Replacing the long-range repulsion in an 11-dot piece of the triangular lattice by a short-range lower bound

The dots, with one orbital each, lie on a triangular grid:

   1       2
 3   4   5   6   7
       8       9
        10  11

The 15 nearest-neighbour bonds are 3–4–5–6–7, 10–11, 1–3, 1–4, 2–5, 2–6, 4–8, 5–8, 6–9, 7–9, 8–10 and 9–11. The Hamiltonian is H = −t Σ hᵢⱼ + U Σ nᵢ↑nᵢ↓ + Σ Vᵢⱼnᵢnⱼ, where hᵢⱼ = Σσ (c†ᵢσ cⱼσ + h.c.) hops along a bond. Here t = 1 and U = 12, so energies are in units of t. The last sum has each pair of dots once. At r spacings apart, Vᵢⱼ is 6/r rounded to 0.01.

E₀ is the lowest energy of this finite extended Hubbard model with three electrons. How much of the repulsion can a short-range model keep, while staying below it as an operator?

Bounds are rounded outwards (lower ones down, upper ones up), and the uniform repulsion W is rounded down. Errors come from the printed numbers.

Up to one-body terms the repulsion is ½Σᵢⱼ Vᵢⱼnᵢnⱼ, with Vᵢᵢ = U. Some of its rows are:
dot 1: 12.00, 3.00, 6.00, 6.00, 3.46, 2.27, 1.66, 3.00, 1.73, 2.00, 1.66
dot 2: 3.00, 12.00, 2.27, 3.46, 6.00, 6.00, 3.46, 3.00, 3.00, 2.27, 2.27
dot 3: 6.00, 2.27, 12.00, 6.00, 3.00, 2.00, 1.50, 3.46, 1.66, 2.27, 1.73
dot 4: 6.00, 3.46, 6.00, 12.00, 6.00, 3.00, 2.00, 6.00, 2.27, 3.00, 2.27
dot 5: 3.46, 6.00, 3.00, 6.00, 12.00, 6.00, 3.00, 6.00, 3.46, 3.46, 3.00
dot 6: 2.27, 6.00, 2.00, 3.00, 6.00, 12.00, 6.00, 3.46, 6.00, 3.00, 3.46

Put xᵢ = nᵢ − ρᵢ, with ρ = (0.38, 0.15, 0.42, 0.19, 0.12, 0.29, 0.35, 0.13, 0.23, 0.39, 0.35) rounded from the density of H's numerical ground state, so that Σxᵢ = 0; all eigenvalues below are on such neutral vectors. If V − W is positive semidefinite on them, dropping ½x·(V − W)x can only lower the energy. This is Onsager's argument, and it leaves the repulsion W and a one-body potential. The simpler model's ground state, tried in the full H, also gives an upper bound. A uniform on-site W can be as large as V's least eigenvalue, 3.909, whose charge pattern is (0.05, −0.004, −0.05, 0.001, −0.41, 0.41, −0.003, 0.41, −0.40, −0.40, 0.40). With W = 3.9, the dropped term's mean in H's numerical ground state is spread over V's eigenvectors as follows.

eigenvalue v | ⟨x²⟩ along it | ½(v − 3.9)⟨x²⟩
3.909 | 0.2557 | 0.001
4.152 | 0.2229 | 0.028
4.670 | 0.2068 | 0.080
5.182 | 0.2749 | 0.176
5.935 | 0.4047 | 0.412
6.823 | 0.2717 | 0.397
8.116 | 0.2101 | 0.443
11.848 | 0.1064 | 0.423
14.338 | 0.0787 | 0.411
19.215 | 0.0356 | 0.273

A small semidefinite program then chooses, for each of three ranges, a W that is positive semidefinite on neutral vectors and makes that mean nearly least, and V − W ⪰ 0 is checked exactly after rounding. The longest-ranged W is not shown. The table has each entry where some W isn't 0.

dot or pair | V | W on-site | W up to one bond
1 | 12.00 | 5.33 | 9.48
2 | 12.00 | 6.18 | 7.07
3 | 12.00 | 6.15 | 9.35
4 | 12.00 | 3.68 | 7.73
5 | 12.00 | 3.17 | 6.85
6 | 12.00 | 3.87 | 7.83
7 | 12.00 | 6.55 | 8.31
8 | 12.00 | 3.37 | 6.65
9 | 12.00 | 2.66 | 7.39
10 | 12.00 | 4.42 | 8.47
11 | 12.00 | 4.42 | 7.62
1–3 | 6.00 | 0 | 3.80
1–4 | 6.00 | 0 | 2.90
2–5 | 6.00 | 0 | 1.52
2–6 | 6.00 | 0 | 2.07
3–4 | 6.00 | 0 | 2.82
4–5 | 6.00 | 0 | 1.70
4–8 | 6.00 | 0 | 1.59
5–6 | 6.00 | 0 | 2.10
5–8 | 6.00 | 0 | 1.83
6–7 | 6.00 | 0 | 2.42
6–9 | 6.00 | 0 | 2.18
7–9 | 6.00 | 0 | 2.40
8–10 | 6.00 | 0 | 2.13
9–11 | 6.00 | 0 | 1.84
10–11 | 6.00 | 0 | 2.47

Each interacting model's energy is certified by Cholesky factorization in every spin sector, in about 0.04 s. The best determinant found gives 1.520, which is 0.233 above the last row's upper bound. Errors are measured from that bound, as shares of this correlation energy.

W | largest eigenvalue of V − W | dropped term's mean in H's state | Σ⟨nᵢ↑nᵢ↓⟩ in the simpler model | E₀ ≥ | E₀ ≤ | lower bound's error
none (Hartree) | 19.22 | 6.675 | 0.28 | −7.487 | 6.151 | 3766%
uniform on-site | 15.32 | 2.644 | 0.06 | −2.164 | 2.710 | 1481%
on-site | 14.66 | 1.834 | 0.06 | −1.329 | 2.558 | 1123%
up to one bond | 5.58 | 0.559 | 0.01 | 0.660 | 1.382 | 269%
up to two bonds | 4.14 | 0.195 | 0.01 | 1.075 | 1.307 | 91%
all of V | 0.00 | 0.000 | 0.01 | 1.286 | 1.287 | –

A lower bound loses the dropped mean plus whatever the simpler model gains by relaxing: in the row “on-site”, 1.834 + 0.782 = 2.616. Cutting V off in the fluctuations x, while keeping the one-body potential, isn't safe. Taking U alone or U and the bonds' Vᵢⱼ as W leaves least eigenvalues of −8.09 and −8.59 in V − W, and gives energies of about 6.673 and 1.578, both above E₀.